Hydrogen in a lens-shaped cavity and an electric field

Hard paraboloids keep an electron to r + z < 4 and r − z < 4, with H = −½∇² − 1/r + 0.2z, in atomic units. Enclose E, the lowest level with L_z = 1, in the 3D continuum.

Bounds are rounded outwards (lower ones down, upper ones up), as are the least and greatest ratios before they are added. Gaps come from the printed numbers.

The cavity runs from z = −2 to 2, so the free atom gives E ≥ −0.125 − 0.4.

With ξ = r + z, η = r − z and ψ = (x + iy) f(ξ)g(η), r(H − ε)ψ/ψ = α(ξ) + β(η) − 1, where
  αf = −ξf″ − 2f′ + (0.05ξ² − ½εξ)f,
  βg = −ηg″ − 2g′ + (−0.05η² − ½εη)g.
For positive f and g that vanish at the wall, min α + min β ≥ 1 proves E ≥ ε, and max α + max β ≤ 1 proves E ≤ ε, since (H − ε)ψ/ψ then has one sign (Barta). Put ξ = 4t in f and η = 4t in g, with derivatives in t from now on. When a quotient's numerator and denominator are expanded in t^j(1 − t)^(n − j), it is a weighted mean of the ratios of their coefficients.

At ε = 0.56:
  αf = −0.25t f″ − 0.5f′ − (1.12t − 0.8t²)f, and a finite α needs f″(1) = −2f′(1),
  f = (1 − t)(29 − 10t − 13t² + 10t³ − 2t⁴) = 29 − 39t − 3t² + 23t³ − 12t⁴ + 2t⁵,
  α = (19.5 − 8.48t − 10.6t² + 21.56t³ − 21.6t⁴ + 10.24t⁵ − 1.6t⁶)/(29 − 10t − 13t² + 10t³ − 2t⁴),
  with ratios 19.5/29 ≈ 0.6724, 108.52/164 ≈ 0.6617, 239.5/372 ≈ 0.6438, 284.36/438 ≈ 0.6492, 187.18/285 ≈ 0.6568, 63.92/98 ≈ 0.6522, 9.02/14 ≈ 0.6443.
  βg = −0.25t g″ − 0.5g′ − (1.12t + 0.8t²)g, and a finite β needs g″(1) = −2g′(1),
  g = (1 − t)(12 + 2t − 2t² − 5t³ + 2t⁴) = 12 − 10t − 4t² − 3t³ + 7t⁴ − 2t⁵,
  β = (5 − 2.44t + 8.16t² − 14.36t³ + 7.2t⁴ + 1.76t⁵ − 1.6t⁶)/(12 + 2t − 2t² − 5t³ + 2t⁴),
  with ratios 5/12 ≈ 0.4167, 27.56/74 ≈ 0.3724, 70.96/188 ≈ 0.3774, 93.88/247 ≈ 0.3801, 63.68/175 ≈ 0.3639, 23.52/63 ≈ 0.3733, 3.72/9 ≈ 0.4133.
Since 0.643 + 0.363 > 1, E ≥ 0.56.

At ε = 0.61:
  αf = −0.25t f″ − 0.5f′ − (1.22t − 0.8t²)f,
  f = (1 − t)(12 − 3t − 7t² + 5t³ − t⁴) = 12 − 15t − 4t² + 12t³ − 6t⁴ + t⁵,
  α = (7.5 − 1.14t − 9.24t² + 13.64t³ − 11.7t⁴ + 5.22t⁵ − 0.8t⁶)/(12 − 3t − 7t² + 5t³ − t⁴),
  with ratios 7.5/12 ≈ 0.6250, 43.86/69 ≈ 0.6357, 97.56/158 ≈ 0.6175, 115.28/187 ≈ 0.6165, 74.88/122 ≈ 0.6138, 25.08/42 ≈ 0.5971, 3.48/6 ≈ 0.5800.
  βg = −0.25t g″ − 0.5g′ − (1.22t + 0.8t²)g,
  g = (1 − t)(14 + 4t − 3t² − 7t³ + 3t⁴) = 14 − 10t − 7t² − 4t³ + 10t⁴ − 3t⁵,
  β = (5 − 1.58t + 11.42t² − 22.04t³ + 10.94t⁴ + 1.94t⁵ − 2.4t⁶)/(14 + 4t − 3t² − 7t³ + 3t⁴),
  with ratios 5/14 ≈ 0.3571, 28.42/88 ≈ 0.3230, 78.52/227 ≈ 0.3459, 107.84/301 ≈ 0.3583, 72.54/214 ≈ 0.3390, 25.48/77 ≈ 0.3309, 3.28/11 ≈ 0.2982.
Since 0.636 + 0.359 < 1, E ≤ 0.61.

Polynomials fitted to flatten α and β do better, and are checked exactly. Numerical solutions guide the fits and each ε. The ranges are taken at ε ≈ E, and gaps are relative to the rise 0.710 above the free level. Degree 2 gave no enclosure.
degree | range of α | range of β | lower | upper | relative gap | seconds
3 | 0.27 | 0.17 | 0.49 | 0.92 | 0.61 | 0.2
4 | 0.060 | 0.10 | 0.52 | 0.65 | 0.18 | 0.2
6 | 0.0013 | 0.0014 | 0.5841 | 0.5861 | 0.0028 | 0.1
8 | 7.4e-6 | 3.7e-6 | 0.5851141 | 0.5851218 | 1.1e-5 | 0.2
11 | 6.8e-9 | 9.8e-9 | 0.585117938 | 0.585117951 | 1.8e-8 | 0.2
α and β approach the separation constants 0.6386 and 0.3614 (uncertified).

Varying the limit on r + z:
limit on r + z | lower | upper
2.8 | 0.93582 | 0.93583
3.6 | 0.66941 | 0.66942
4 | 0.58511 | 0.58512
5.6 | 0.40761 | 0.40762